Weighted clusters for the spin-1/2 Heisenberg model on a bond-depleted checkerboard lattice, J = (0.3, 1, 0.5)

Spins 1/2 sit on an infinite checkerboard lattice with 1/6 of its bonds removed. Its 2D cell has eight sites (A1 to A8), and A7(−1,−1) is A7 shifted by (−1,−1) cells. Each cell's 20 bonds form three symmetry classes:
class 1, J₁ = 0.3: A1–A2, A1–A3, A2–A6, A3–A6, A4–A7(−1,−1), A4–A8, A5–A7, A5–A8(1,1) (making squares)
class 2, J₂ = 1: A1–A4, A2–A7(0,−1), A3–A8(0,1), A5–A6 (making dimers)
class 3, J₃ = 0.5: A1–A8, A1–A8(0,1), A2–A4, A2–A4(1,0), A3–A5, A3–A5(−1,0), A6–A7, A6–A7(0,−1) (making chains)
H = Σ J Sᵢ·Sⱼ counts each bond once, with ħ = 1. Bound the ground-state energy per site, e.

Bounds are rounded outwards (lower ones down, upper ones up), and a tiny safety margin can shift even round values. Unless stated otherwise, gaps and percentages come from the printed numbers.

Let c₁, c₂, c₃ be the means of ⟨S·S⟩ over each class. Then e = 0.3 c₁ + 0.5 c₂ + 0.5 c₃. Adding angular momenta shows c₂ + c₃ ≥ −1 on a two-arm star (A1, A4, A8) and c₁ + c₂ + c₃ ≥ −3/4 on a triangle (A1, A4, A8). Multiplying by 0.2 and 0.3 and summing gives e ≥ −0.4250.

Any state bounds e from above. These repeat a unit along the given cell vectors, perhaps with commuting or disjoint gates on top, so that interval arithmetic can evaluate them on the infinite lattice.
optimized unit | repeated by | e ≤
24 unentangled spins | (1,0) (0,3) | −0.1780
eight spins with 20 commuting gates exp(−iθSᶻSᶻ), one a bond, in local axes | (1,0) (0,1) | −0.3749
one 16-site cluster | (1,1) (1,−1) | −0.3781
one 16-site cluster joined by four 4-site gates | (1,0) (0,2) | −0.3798

For Anderson's cluster bound, spread one cell's total couplings, 2.4 for c₁, 4 for c₂ and 4 for c₃, over the matching terms in a cluster, to make an operator W. Averaged over its symmetry copies, ⟨W⟩ = 8e in the ground state, so e ≥ λ/8 for its lowest eigenvalue λ. The weights can be tuned, and other terms added with weights that cancel over equivalent places, since neither changes that average. These are six of 49 clusters tried with tuned weights, each the best trade-off of bound and simplicity in its size range, except III, picked as a weaker contrast:
I, A1 with four of its five neighbours: A1, A3, A8(0,1), A4, A8
II, a class-2 bond with its six neighbours: A1, A4, A2, A8, A3, A7(−1,−1), A2(−1,0), A8(0,1)
III, a hexagon with two of its ten neighbours: A1, A2, A7(0,−1), A5(0,−1), A3(0,−1), A8, A4, A6(0,−1)
IV, a class-2 bond with its six neighbours and two further sites: A1, A4, A2, A8, A3, A7(−1,−1), A2(−1,0), A8(0,1), A3(0,−1), A7(0,−1)
V, a class-1 square with its eight neighbours: A1, A2, A6, A3, A4, A5, A7(0,−1), A8(0,1), A7, A8, A4(1,0), A5(−1,0)
VI, a hexagon with eight of its ten neighbours and two further sites: A1, A2, A7(0,−1), A5(0,−1), A3(0,−1), A8, A4, A6(0,−1), A6, A4(1,0), A1(0,−1), A5(−1,−1), A3, A8(1,0), A2(0,−1), A7(−1,−1)

The table has certified lower bounds on e, with the number of free weights in brackets. The gap is from a row's best bound to the best trial state's energy, relative to that energy's magnitude, 0.3798.
cluster | sites | bonds by class | equal weights | tuned weights | added pair terms | added four-site terms | gap | seconds
I | 5 | 2+2+2 | −0.4054 | −0.3891 (3) | none free | none free | 2.4% | <0.1
II | 8 | 4+3+4 | −0.4431 | −0.3840 (3) | −0.3840 (4) | none free | 1.1% | 0.2
III | 8 | 4+4+4 | −0.4106 | −0.4019 (1) | none free | none free | 5.8% | 0.2
IV | 10 | 4+5+4 | −0.4054 | −0.3830 (4) | −0.3824 (9) | −0.3823 (12) | 0.66% | 0.4
V | 12 | 8+4+8 | −0.3859 | −0.3832 (2) | none free | none free | 0.90% | 0.4
VI | 16 | 16+4+8 | −0.4624 | −0.3826 (5) | −0.3810 (14) | not run | 0.32% | 26
On VI, tuned weights close 97% of the gap from −0.4624 and added pair terms 1.9%. The 5 sites of I beat the 8 of III by 0.0128.

Number the sites of IV from 1 to 10. Each row's terms share its weight evenly.
for | terms | equal weight | mean in a ground state of that W | tuned weight
c₁ | 1–3, 2–4 | 1.2 | 0.062 | 1.4
c₁ | 1–5, 2–6 | 1.2 | 0.190 | 1
c₂ | 1–2 | 0.8 | −0.351 | 3.2
c₂ | 3–10, 4–9 | 1.6 | −0.626 | 0.2
c₂ | 5–8, 6–7 | 1.6 | −0.580 | 0.6
c₃ | 1–4, 2–3 | 2 | −0.319 | 2.1
c₃ | 1–8, 2–7 | 2 | −0.349 | 1.9
Equal weights let c₂ be −0.626 on 3–10 but −0.351 on the equivalent 1–2. Tuning gives these two terms the weights 0.10 and 3.2, and both means become −0.708 in a mixture of the tuned W's lowest states. For total Sᶻ = 0, 1, 2, 3, 4, W's lowest levels are −3.0639, −2.9871, −2.8744, −2.7142, −2.2730, and no other sector goes below the least of them. With these rounded weights, interval Cholesky factorization proves W ≥ −3.0640, so e ≥ −0.3830.

That optimum still tells apart operators that the lattice makes equivalent. Added terms equalize the sets (a), (b) and (c) in turn, each the best of up to four tried, using three of the five further free weights.
set | added terms | mean just before its turn | weight
(a) | S·S on 1–6, 2–5 | −0.079 | −0.394
(a) | S·S on 1–10, 2–9 | −0.072 | 0.394
(b) | S·S on 3–4 | −0.084 | 0.081
(b) | S·S on 9–10 | −0.111 | −0.081
(c) | S·S on 3–8, 4–7 | −0.097 | 0.136
(c) | S·S on 5–10, 6–9 | −0.114 | −0.136
The seven earlier weights are now 2.046, 0.354, 3.342, 0.133, 0.525, 2.283, 1.717. With this rounding, W ≥ −3.0603, so e ≥ −0.3826, a gain of 0.0004. With unrounded weights, the three steps bring 34%, 33% and 33% of the gain. The table's −0.3824 comes from a separate certificate, with all nine free weights tuned to seven decimals.

The best lower bound is the table's entry for VI with added pair terms, whose certificate isn't printed. So −0.3810 ≤ e ≤ −0.3798. Diagonalizing 16 sites with periods (1,1) (1,−1) gives an uncertified −0.3806.

Retuning cluster IV, without added terms, at other values of J₃ gives these bounds, beside its uncertified means:
J₃ | e ≥ | c₁ | c₂ | c₃
−0.1 | −0.3975 | −0.14 | −0.69 | 0.12
0.1 | −0.3803 | −0.06 | −0.73 | 0.06
0.3 | −0.3751 | 0.00 | −0.75 | 0.00
0.7 | −0.4297 | 0.16 | −0.47 | −0.35
0.9 | −0.5079 | 0.16 | −0.36 | −0.42
1.3 | −0.6844 | 0.11 | −0.23 | −0.46
Used as a trial state at another J₃, the original ground state has energy e + (c₃)(J₃ − 0.5), which can't be below that row's bound. Since e ≤ −0.3798, J₃ = 0.7 gives c₃ ≥ (−0.4297 + 0.3798)/0.2 ≥ −0.250 and J₃ = 0.3 gives c₃ ≤ (−0.3751 + 0.3798)/(−0.2) ≤ −0.023.